Temple's bound for Li₂H₃⁸⁺ as a trigonal bipyramid

Nuclei 1–3 (charge 1) are at height z = 0, 0.72 from the z axis, at azimuths 0°, 120° and 240°; nucleus 4 (charge 3) is at (0,0,1.44); nucleus 5 (charge 3) is at (0,0,−1.44). They are held fixed. An electron in ℝ³, at distances r₁, …, r₅ from them, has H = −½Δ − 1/r₁ − 1/r₂ − 1/r₃ − 3/r₄ − 3/r₅ in atomic units. We enclose its ground energy E from a trial function's mean ⟨H⟩ and variance σ².

Bounds are rounded outwards (lower ones down, upper ones up), and gaps come from the printed numbers. Each basis's ⟨H⟩ and Eckart's numerator are rounded up, and ρ and Eckart's denominator down.

The point group D₃h makes the sites within {1–3} and {4,5} equivalent. The distances, which the sums use unrounded, are
site | to 1 | to 2 | to 3 | to 4 | to 5 | others' charge/distance, summed | ⟨H⟩ in its 1s orbital
1 | 0 | 1.25 | 1.25 | 1.61 | 1.61 | 5.33 | −5.14
4 | 1.61 | 1.61 | 1.61 | 0 | 2.88 | 2.91 | −7.40

The ground state has no node, so the group leaves it unchanged, and all trial functions below are invariant too. If ρ is at most the next level of that symmetry, then ⟨(H−E)(H−ρ)⟩ ≥ 0, so E ≥ ⟨H⟩ − σ²/(ρ − ⟨H⟩) once ⟨H⟩ < ρ. Birman–Schwinger with N Sturmian shells on each of the 5 sites and a bounded tail certifies these floors under the first three such levels:
N | lowest | second | third | time
2 | −12.6 | −7.33 | −6.13 | 20 ms
4 | −8.99 | −6.09 | −3.89 | 10 ms
6 | −8.06 | −5.92 | −3.54 | 20 ms
8 | −7.77 | −5.85 | −3.47 | 40 ms
12 | −7.61 | −5.79 | −3.44 | 0.2 s
20 | −7.549 | −5.767 | −3.430 | 6.1 s
So take ρ = −5.77.

As a first trial function u, add up
e^(−0.8rᵢ²) for i = 1–3;
2e^(−0.8rᵢ²) + 10e^(−4rᵢ²) + 8e^(−25rᵢ²) for i = 4,5.
With T = −½Δ and V = T − H, normalized u has ⟨T⟩ = 3.42, ⟨V⟩ = 10.81, ‖Tu‖² = 54.9, 2⟨Tu,Vu⟩ = 161.6 and ⟨V²⟩ = 176.9. So ⟨H⟩ is in [−7.40, −7.39] and σ² = ‖Hu‖² − ⟨H⟩² ≈ 54.9 − 161.6 + 176.9 − 54.6, from unrounded integrals, is at most 15.6, which gives E ≥ −7.40 − 15.6/1.62 ≥ −17.1.

Now give each site Gaussians with exponents 0.2×2.5ʲ, j = 0–31 for s, 1–10 for p, 1–6 for d and 2–4 for f, and keep their combinations of that symmetry; the interval integrals take 4.1 s. Temple uses the Ritz vector, and Lehmann's bound is Temple's maximized over the basis, which grows in j or in angular momentum, whichever gives the smaller σ². The split is the percentage of σ² within 0.04 of a site, from 0.04 to 0.4, and beyond 0.4 (uncertified).
basis | size | ⟨H⟩ | σ² ≤ | split | Temple | Lehmann | its gap/(−E)
s, j≤3 | 8 | −7.105 | 17.0 | 37/53/10 | −19.84 | −11.58 | 59%
s, j≤6 | 14 | −7.479 | 13.9 | 85/13/2 | −15.62 | −10.03 | 34%
s, j≤10 | 22 | −7.491 | 3.02 | 90/3/7 | −9.25 | −8.69 | 16%
s, j≤15 | 32 | −7.491 | 0.585 | 53/11/36 | −7.84 | −7.77 | 3.7%
sp, j≤15 | 52 | −7.526 | 0.300 | 94/1/5 | −7.70 | −7.64 | 1.5%
sp, j≤20 | 62 | −7.5260 | 0.0484 | 61/5/34 | −7.554 | −7.552 | 0.35%
sp, j≤25 | 72 | −7.52604 | 0.0229 | 17/10/73 | −7.5391 | −7.5338 | 0.10%
spd, j≤25 | 90 | −7.52755 | 0.00457 | 65/6/29 | −7.5302 | −7.5299 | 0.031%
spd, j≤31 | 102 | −7.527554 | 0.00190 | 16/15/69 | −7.52864 | −7.52833 | 0.010%
spdf, j≤31 | 114 | −7.527613 | 0.000394 | 49/9/42 | −7.52784 | −7.52783 | 0.0029%
In the last row Temple's bound is 0.000394/1.76 ≈ 0.00022 under ⟨H⟩, and beats the Sturmian floor −7.549.

Raising the top exponent from 186265 to 1.8×10⁷ divides σ² by 6.2 and lifts Temple's bound by 0.15, while the unrounded ⟨H⟩ moves by 6×10⁻⁸. A missing cusp costs variance in proportion to (charge × ψ)² at the site. The best ψ has |ψ| = 0.16 at {1–3} and |ψ| = 1.9 at {4,5}, which, counting every site, predicts shares of <1% and 100%; within 0.04 of the sites, the row sp, j≤15 has <1% and 100%. In the row s, j≤6, Lehmann's vector cuts Temple's error, measured from −7.527613, 3.2-fold although only 41% of it is the wanted state; 55% is the last row's second Ritz state, at −5.76.

Leaving out some of the 114 functions moves the two unrounded bounds as follows:
left out | ⟨H⟩ rises by | Lehmann falls by
j>10 | 5.3×10⁻⁵ | 0.15
exponents up to 0.5 | 0.0011 | 0.0028
p | 0.0047 | 0.016
d | 0.00097 | 0.0032
f | 5.9×10⁻⁵ | 0.00050
those on {1–3} | 0.0060 | 0.0019
those on {4,5} | 0.90 | 0.48

With ρ = −7.33 from N = 2, Temple's last gap would be 0.0020 in place of 0.00022. Ignoring symmetry, ρ couldn't exceed the first excited level, about −7.4377 (uncertified), which would widen the gap at least 19-fold. Lehmann's method with two levels under ρ = −3.43 gives E ≥ −7.52771. Its floor for the second level of this symmetry, with the second Ritz value, puts that level in [−5.75908, −5.75893], which is [1.76853, 1.76878] above E. By Eckart's inequality, at most (⟨H⟩ − E)/(ρ − E) ≤ 9.7×10⁻⁵/1.75 ≤ 5.6×10⁻⁵ of the last Ritz vector's squared norm lies outside the true state. Altogether −7.52771 ≤ E ≤ −7.527613.